IMS localization for one electron and a row of nuclei

(a) One electron has H = −∇² − Σ2Zᵢ/rᵢ in Rydberg units, with fixed charges Z = (1, 2, 1) on a line at x = (0, 9/2, 15/2). Enclose its lowest energy E₀, without the nuclei's repulsion.
(b) As in (a), with x = (0, 9, 15).
(c) As in (a), with x = (0, 15, 25).

Bounds are rounded outwards (lower ones down, upper ones up), and each ramp's cost is rounded up. Percentage gaps come from the rounded numbers as printed.

(a) Sharing the kinetic energy in proportion to the charges gives the united atom's energy. The united atom gives E₀ ≥ −(1 + 2 + 1)² = −16. To use the distances, write H = ΣJHJ − Σ|∇J|² for cut-offs J on overlapping slabs, with ΣJ² = 1. A cosine ramp of width w costs π²/(4w²) < 5/(2w²), and a slab pays for its narrower ramp. With the kinetic energy a slab's own nucleus gives at least −Z², and each other one at least −2Z over its distance from the slab.

With the ramps on [5/2, 15/4] and [21/4, 13/2], the slabs give
  around x = 0: −1 − 16/3 − 8/15 − 8/5 = −127/15 > −8.47
  around x = 9/2: −4 − 4/5 − 2 − 8/5 = −42/5 = −8.4
  around x = 15/2: −1 − 8/21 − 16/3 − 8/5 = −291/35 > −8.32
and E₀ is at least the least of these.

The 1s state of charge Z has ⟨1/r⟩ = 1/R − (1/R + Z)e^(−2ZR) about a point at distance R. The 1s state at x = 9/2 gives E₀ ≤ −4 − 4/9 + 40e^(−18)/9 − 2/3 + 14e^(−12)/3 < −5.11.

So −8.47 ≤ E₀ ≤ −5.11, a gap of 66% of the upper bound's size.

(b) The united atom gives E₀ ≥ −(1 + 2 + 1)² = −16.

With the ramps on [5, 8] and [10, 13], the slabs give
  around x = 0: −1 − 4 − 2/7 − 5/18 = −701/126 > −5.57
  around x = 9: −4 − 2/5 − 1 − 5/18 = −511/90 > −5.68
  around x = 15: −1 − 1/5 − 4 − 5/18 = −493/90 > −5.48
and E₀ is at least the least of these.

The 1s state at x = 9 gives E₀ ≤ −4 − 2/9 + 38e^(−36)/9 − 1/3 + 13e^(−24)/3 < −4.55.

So −5.68 ≤ E₀ ≤ −4.55, a gap of 25% of the upper bound's size.

(c) The united atom gives E₀ ≥ −(1 + 2 + 1)² = −16.

With the ramps on [10, 13] and [17, 20], the slabs give
  around x = 0: −1 − 2 − 1/6 − 5/18 = −31/9 > −3.45
  around x = 15: −4 − 1/5 − 2/5 − 5/18 = −439/90 > −4.88
  around x = 25: −1 − 2/17 − 2 − 5/18 = −1039/306 > −3.40
and E₀ is at least the least of these.

The 1s state at x = 15 gives E₀ ≤ −4 − 2/15 + 62e^(−60)/15 − 1/5 + 21e^(−40)/5 < −4.33.

So −4.88 ≤ E₀ ≤ −4.33, a gap of 13% of the upper bound's size.